Sums of squares for a spin-½ chain with XYY, YYX, XZ and ZX terms

Each site n ∈ ℤ has a spin ½, with Pauli matrices Xₙ, Yₙ, Zₙ, and

H = Σₙ [XₙYₙ₊₁Yₙ₊₂ + YₙYₙ₊₁Xₙ₊₂ − 0.75 (XₙZₙ₊₁ + ZₙXₙ₊₁)].

Bound the ground-state energy per site, e, by writing H as a constant plus squares.

Bounds are rounded outwards (lower ones down, upper ones up). Gaps come from the printed numbers.

Term by term, e ≥ −3.5. Anticommuting terms do better, with a term shared among its translates where that helps: (0.5X₁Y₂Y₃ − 0.75X₁Z₂ + 0.5X₂Y₃Y₄)² = 1.0625 and (0.5Y₁Y₂X₃ + 0.5Y₂Y₃X₄ − 0.75Z₃X₄)² = 1.0625, so e ≥ −√1.0625 − √1.0625 ≥ −2.062.

A square A†A has a nonnegative mean, and a Pauli string's lies in [−1, 1]. Write ≃ for equality once summed over translates.
A = 9 − 6Z₃X₄ + 5Y₁Y₂X₃ + 5Y₂Y₃X₄ has A†A = 167 − 108Z₃X₄ + 90Y₁Y₂X₃ + 90Y₂Y₃X₄ ≃ 167 − 108Z₁X₂ + 180Y₁Y₂X₃.
B = 5X₁X₂ − 6iY₂X₃ + 4Y₂Y₃X₄ has B†B = 77 − 48Z₃X₄ + 60X₁Z₂X₃ ≃ 77 − 48Z₁X₂ + 60X₁Z₂X₃.
C = 8 − 3X₂Z₃ − 3X₃Z₄ + 2X₁Y₂Y₃ + 2X₂Y₃Y₄ + 4X₃Y₄Y₅ has C†C = 106 − 48X₂Z₃ − 48X₃Z₄ + 32X₁Y₂Y₃ − 12X₁Z₂X₃ + 32X₂Y₃Y₄ − 12X₂Z₃X₄ + 64X₃Y₄Y₅ ≃ 106 − 96X₁Z₂ + 128X₁Y₂Y₃ − 24X₁Z₂X₃.
The summand of H is then ≃ 0.00556 A†A + 0.0031 B†B + 0.0078 C†C − 1.99402 − 0.0012 X₁Z₂ − 0.00072 Z₁X₂ + 0.0016 X₁Y₂Y₃ + 0.0012 X₁Z₂X₃ − 0.0008 Y₁Y₂X₃, so e ≥ −1.99954, after subtracting the sizes of the leftover strings.

A better choice:
D = 8 − 3X₂Z₃ − 3X₃Z₄ + 2X₁Y₂Y₃ + 2X₂Y₃Y₄ + 4X₃Y₄Y₅ has D†D = 106 − 48X₂Z₃ − 48X₃Z₄ + 32X₁Y₂Y₃ − 12X₁Z₂X₃ + 32X₂Y₃Y₄ − 12X₂Z₃X₄ + 64X₃Y₄Y₅ ≃ 106 − 96X₁Z₂ + 128X₁Y₂Y₃ − 24X₁Z₂X₃.
E = 5Y₁ + 3iZ₂ + 2iX₁X₂ + 11Y₂X₃ + 2iZ₂X₃ + 5iZ₃X₄ + 7iY₂Y₃X₄ has E†E = 237 − 44X₂ + 12X₃ + 20Z₁X₂ − 66X₂X₃ − 154Z₃X₄ + 44X₁Z₂X₃ + 110Y₁Y₂X₃ + 28X₂Z₃X₄ + 110Y₂Y₃X₄ + 30Z₂Z₃X₄ + 20X₁X₂Z₃X₄ ≃ 237 − 32X₁ − 66X₁X₂ − 134Z₁X₂ + 72X₁Z₂X₃ + 220Y₁Y₂X₃ + 30Z₁Z₂X₃ + 20X₁X₂Z₃X₄.
F = 11 − 2iY₁ + 4X₁X₂ − 7iY₂X₃ − 3Z₂X₃ − 4Z₃X₄ + 6Y₁Y₂X₃ + 8Y₂Y₃X₄ has F†F = 315 + 42X₂ + 88X₁X₂ + 16Z₁X₂ − 66Z₂X₃ − 200Z₃X₄ + 56X₁Z₂X₃ + 160Y₁Y₂X₃ − 48Z₁Z₂X₃ − 48X₂Z₃X₄ + 120Y₂Y₃X₄ − 32X₁X₂Z₃X₄ ≃ 315 + 42X₁ + 88X₁X₂ − 250Z₁X₂ + 8X₁Z₂X₃ + 280Y₁Y₂X₃ − 48Z₁Z₂X₃ − 32X₁X₂Z₃X₄.
The summand of H is then ≃ 0.0078 D†D + 0.00233 E†E + 0.00174 F†F − 1.92711 + 0.00148 X₁ + 0.00066 X₁X₂ − 0.0012 X₁Z₂ − 0.00278 Z₁X₂ + 0.0016 X₁Y₂Y₃ + 0.00552 X₁Z₂X₃ + 0.0002 Y₁Y₂X₃ + 0.01362 Z₁Z₂X₃ + 0.00908 X₁X₂Z₃X₄, so e ≥ −1.96325, after subtracting the sizes of the leftover strings.

Matrix-product states of bond dimension χ give e ≤ −1.721 (χ = 2), −1.748 (χ = 4) and −1.750 (χ = 8 to 32). From its unrounded means, the best has ⟨D†D⟩ = 10.5, ⟨E†E⟩ = 24 and ⟨F†F⟩ = 25. With their weights these contribute 0.082 + 0.056 + 0.044 = 0.182 to its excess of about 0.213 over −1.96325, and the leftover strings the rest. The best product state found has −0.938, which puts the correlation energy at about 0.812. Gaps to −1.750 below are fractions of that.

A semidefinite program finds the best squares built from all strings, of limited length, in a window of sites, with leftover terms of H bounded by their size:

most factors | most sites spanned | window | strings | e ≥ | gap | time
1 | 1 | 4 | 13 | −3.5 | 216% | 0.01 s
1 | 1 | 12 | 37 | −3.5 | 216% | 0.02 s
2 | 2 | 4 | 40 | −1.949 | 25% | 0.02 s
2 | 2 | 10 | 112 | −1.903 | 19% | 0.3 s
2 | 3 | 6 | 100 | −1.804 | 6.7% | 0.2 s
3 | 3 | 4 | 112 | −1.849 | 12% | 0.2 s
3 | 3 | 6 | 208 | −1.781 | 3.8% | 2 s
2 | 3 | 10 | 184 | −1.787 | 4.6% | 2 s

So −1.781 ≤ e ≤ −1.750. The lower bound comes from the row (3, 3, 6), by a separate certificate that is not printed. The row (2, 3, 6) falls from −1.804 to −1.838 when the squares may not use Yₙ anywhere, −1.821 without YₙXₙ₊₁, −1.821 without XₙYₙ₊₁, −1.819 without Xₙ, −1.818 without XₙXₙ₊₂, −1.812 without ZₙXₙ₊₁, −1.812 without XₙZₙ₊₁ and −1.811 without ZₙYₙ₊₁. Other strings, which it uses no more than these, were not tested.

uncertified mean | best row's optimum | trial state
XₙYₙ₊₁Yₙ₊₂ | −0.492 | −0.460
YₙYₙ₊₁Xₙ₊₂ | −0.492 | −0.460
XₙZₙ₊₁ | 0.530 | 0.553
ZₙXₙ₊₁ | 0.530 | 0.553
Xₙ | −0.410 | −0.467
XₙXₙ₊₁ | 0.110 | 0.101
XₙZₙ₊₁Xₙ₊₂ | −0.662 | −0.690
ZₙZₙ₊₁Xₙ₊₂ | −0.060 | −0.110
XₙXₙ₊₁Zₙ₊₂Xₙ₊₃ | 0.364 | 0.359